Ground-state bootstrap of a double well coupled to three harmonic modes

On the whole of ℝ⁴, with ħ = 1, H = ½(p_x² + p_y² + p_z² + p_w²) + V and
  V = 0.5(x² − 1)² + (y − x)² + 2(z − x²/2)² + 0.5(w − x²/4)².
Bound the ground energy E₀ on both sides.

Bounds, including derived ones, are rounded outwards (lower ones down, upper ones up). Widths and growth factors come from the printed numbers, and keep two significant digits.

Expanded, V = 1.03125x⁴ − 2x²z − 0.25x²w − 2xy + y² + 2z² + 0.5w² + 0.5. The ground state is invariant under (x, y) → (−x, −y). The partial derivatives of V are
  V_x = 4.125x³ − 4xz − 0.5xw − 2y
  V_y = −2x + 2y
  V_z = −2x² + 4z
  V_w = −0.25x² + w
Stationarity, ⟨[H, O]⟩ = 0, gives
  O = xp_x: ⟨p_x²⟩ = 4.125⟨x⁴⟩ − 4⟨x²z⟩ − 0.5⟨x²w⟩ − 2⟨xy⟩
  O = yp_y: ⟨p_y²⟩ = −2⟨xy⟩ + 2⟨y²⟩
  O = zp_z: ⟨p_z²⟩ = −2⟨x²z⟩ + 4⟨z²⟩
  O = wp_w: ⟨p_w²⟩ = −0.25⟨x²w⟩ + ⟨w²⟩
  O = p_z: −2⟨x²⟩ + 4⟨z⟩ = 0
  O = p_w: −0.25⟨x²⟩ + ⟨w⟩ = 0
So E₀ = ⟨ε⟩, with ε = 3.09375x⁴ − 5x²z − 0.625x²w − 4xy + 2y² + 4z² + w² + 0.5.

Every state has ⟨O†O⟩ ≥ 0, and the ground state also has ⟨O†[H, O]⟩ ≥ 0, as O cannot lower its energy. For O = ∂_x + W, with a polynomial W, these are ⟨P⟩ ≥ 0 and ⟨N⟩ ≥ 0, where
  P = xV_x + W² − W_x, N = ½V_xx − 2WV_x + 0.5|∇W|², and likewise in the other variables.

From below:
  O = ∂_x + 1.2x − 0.88y: P₁ = 4.125x⁴ − 4x²z − 0.5x²w + 1.44x² − 4.112xy + 0.7744y² − 1.2
  O = ∂_y − 0.88x + 1.1y: P₂ = 0.7744x² − 3.936xy + 3.21y² − 1.1
  O = ∂_z + 2z − x²: P₃ = x⁴ − 6x²z + 8z² − 2
  O = ∂_w + w − 0.25x²: P₄ = 0.0625x⁴ − 0.75x²w + 2w² − 1
  ε − 0.5P₁ − 0.5P₂ − 0.5P₃ − 0.5P₄ = 0.5x⁴ − 1.1072x² + 0.024xy + 0.0078y² + 3.15
This equals 2.5 + Σ vᵀGv, where the positive pivots of G's Gaussian elimination show that it is a sum of squares:
  v = (x², 1), G = [0.5, −0.5636; −0.5636, 0.65], pivots ≈ 0.50, 0.015
  v = (y, x), G = [0.0078, 0.012; 0.012, 0.02], pivots ≈ 0.0078, 0.0015
Hence E₀ ≥ 2.5.

Give weight 1 to x and weight 2 to y, z, w and each momentum. Both conditions, for all O up to a total weight, and stationarity, for products of two such O, form a semidefinite program in the moments. Its least and greatest ⟨H⟩ bound E₀, and its duals are checked exactly. The width between the bounds is relative to the zero-point energy, E₀ − min V ≈ 3.09.

constraints | free moments | lower | upper | width | seconds
⟨V⟩ with position moments only | 11 | 0 | none | — | 0.02
weight 2, without ⟨O†[H, O]⟩ ≥ 0 | 8 | 2.56 | none | — | 0.03
weight 2 (10 operators) | 8 | 2.56 | 3.45 | 0.29 | 0.06
weight 3 (18 operators) | 24 | 3.073 | 3.23 | 0.051 | 0.1
weight 4 (54 operators) | 66 | 3.090464 | 3.090603 | 4.5×10⁻⁵ | 1
weight 5 (90 operators) | 176 | 3.0905185 | 3.0905232 | 1.5×10⁻⁶ | 16

Trial states give E₀ ≤ 3.34 (Hartree product) and E₀ ≤ 3.0905213 (20 oscillator states a variable). The bootstrap's upper bound passes the first at weight 3.

With constraints left out at weight 4, each bound's distance from the opposite end of the best interval, [3.0905185, 3.0905213], grows by the factor in brackets:

restriction | lower | upper
momenta appear in no product | 3.063 (×480) | 3.39 (×3500)
no product of two momenta | 3.0893 (×21) | 3.0941 (×42)
no O above weight 2 mixes variables | 3.052 (×670) | 3.25 (×1900)
⟨O†O⟩ only without momenta | 2.86 (×4000) | 3.0965 (×71)
⟨O†[H, O]⟩ ≥ 0 only to weight 3, stationarity kept | 3.080 (×180) | 3.23 (×1700)

The same constraints bound other means. The further columns are uncertified.

mean of | certified at weight 4 | a loose optimum at weight 2, without ⟨O†[H, O]⟩ ≥ 0 | Hartree product state
z | [0.23916, 0.23931] | 0.53 | 0.15
w | [0.11958, 0.11966] | 0.27 | 0.077
x² | [0.47833, 0.47861] | 1.07 | 0.31
y² | [0.60250, 0.60280] | 1.12 | 0.35
z² | [0.33432, 0.33438] | 0.53 | 0.27
w² | [0.51838, 0.51840] | 0.57 | 0.51
xy | [0.29962, 0.29991] | 0.85 | 0 within 10⁻⁴
zw | [0.03872, 0.03876] | 0.14 | 0.012
y²w² | [0.31787, 0.31804] | not fixed | 0.18

The covariance of x and y is in [0.29962, 0.29991], so they are correlated. O = 0.92x + y + 0.26xz + 0.07xw − 0.11x³ has zero mean, ⟨O[H, O]⟩ ≤ 0.8858 and ⟨O²⟩ ≥ 1.5575, so E₁ − E₀ ≤ 0.569 (diagonalization gives 0.560). The variance of x is at least 0.478, so the dipole sum rule makes its polarizability at least 4 × 0.478² ≥ 0.913.